Anharmonic zero-point energy of HTeBr

In dimensionless normal coordinates q ∈ ℝ³, without rotational and Coriolis terms, model HTeBr by H = Σωᵢ(pᵢ² + qᵢ²)/2 + V₃ + V₄ + 0.8Σqᵢ⁶, with pᵢ = −i∂ᵢ. In cm⁻¹, ω₁ = 2101 (Te–H stretch), ω₂ = 625 (bend) and ω₃ = 249 (Te–Br stretch), and

V₃ = −203q₁³ + 211q₁q₂² − 15q₂²q₃ − 8.7q₃³,
V₄ = 25q₁⁴ − 92q₁²q₂² − 0.68q₁²q₃² + 11q₂⁴ + 1.3q₂²q₃² + 0.52q₃⁴.

These are the leading terms, rounded, of a fit to B3LYP/def2-TZVPP gradients, and the sextic wall is added by hand. Bound the lowest eigenvalue E. All claims are about this model, not about experiment.

Bounds, including any figure marked "at least", are rounded outwards (lower ones down, upper ones up), and the threshold for t is rounded up. Widths and percentages come from the printed numbers.

The wall is needed. Without it, the potential along q = t(−1, 1, 0) is 1363t² − 8t³ − 56t⁴, negative beyond t = 4.87, so a wave packet moved out there has arbitrarily low energy.

The harmonic ground state has energy 1487.5, plus ¾(25 + 11 + 0.52) + ¼(−92 − 0.68 + 1.3) = 4.545 from V₄ and 4.5 from the wall. So E ≤ 1496.545. At second order, V₃'s mean slopes lower this by 199²/4202 + 20.55²/498 = 10.27, and its three-quantum states by 8.34 (4.90 from q₁³). The result, 1477.94, is no bound.

For polynomials Wᵢ(q), ‖(∂ᵢ + Wᵢ)ψ‖² ≥ 0 says that pᵢ² ≥ ∂ᵢWᵢ − Wᵢ². So E ≥ L if the potential plus Σωᵢ(∂ᵢWᵢ − Wᵢ²)/2 − L is a sum of squares. A semidefinite program finds W and Gram matrices of sizes 13 and 7, which are then made exact and checked. The slack is the distance from L to the best upper bound, 1478.52, relative to the 18.0 by which the harmonic state lies above that.

terms in Wᵢ | coefficients | L | slack | time
linear | 7 | 932.4 | 3030% | 100 ms
linear, and qᵢ², qᵢ³ | 12 | 1284.4 | 1080% | 80 ms
any quadratic (without qᵢ³) | 17 | 1175.0 | 1690% | 100 ms
cubic in qᵢ and one other mode | 30 | 1475.3 | 18% | 80 ms
any cubic | 33 | 1475.4 | 17% | 100 ms

Ritz's method gives E ≤ 1486.44 with up to 2 quanta (10 states), 1478.62 with up to 4 quanta (35 states), 1478.54 with up to 6 quanta (84 states) and 1478.52 with up to 14 quanta (680 states).

The last certificate's largest terms are

W₁ ≈ 0.996q₁ − 0.095q₁² − 0.074 + 0.055q₂² − 0.027q₁q₂²
W₂ ≈ 0.99q₂ + 0.15q₁q₂ − 0.055q₁²q₂ − 0.019q₂q₃ + 0.016q₂³
W₃ ≈ 1.008q₃ − 0.059 − 0.033q₃² − 0.011q₂² + 0.011q₃³

To first order, −203q₁³ calls for 3·(−203)/6303 = −0.097 as the coefficient of q₁² in W₁; the optimum has −0.095. The dual program is a relaxation: it minimizes the energy over moments of q that obey just these inequalities. The next table gives the fall in L when one Wᵢ alone is kept linear, and uncertified moments for linear W / cubic W / the best Ritz state.

mode | loss | ⟨q⟩ | ⟨q²⟩ | ⟨q⁴⟩
1 (2101) | 290 | −0.116 / 0.094 / 0.092 | 0.760 / 0.528 / 0.523 | 9.33 / 0.79 / 0.84
2 (625) | 18 | 0 | 1.311 / 0.506 / 0.503 | 28.71 / 0.81 / 0.75
3 (249) | 3.7 | 0.097 / 0.078 / 0.075 | 0.533 / 0.497 / 0.491 | 0.98 / 0.74 / 0.71

Of the first row's slack, the second row (one-mode terms) removes 64%, and the fourth (those and pairs of modes) 99.41%. For this model of HTeBr, 1475.4 ≤ E ≤ 1478.52, a width of 0.21% of E. The harmonic value 1487.5 is too high by at least 8.9, and the second-order one is not excluded. With the wall raised from 0.8, the same methods give [1481.4, 1487.4] (width 6.0) at 2.4 and [1499, 1513] (width 14) at 8.

Gaps and ratios use the printed bounds unless stated. Intermediate decimals and uncertified values are each rounded from full precision, but the second-order result uses the printed terms. The final lower bound is the row 'any cubic', and needs its whole certificate, not just the terms printed.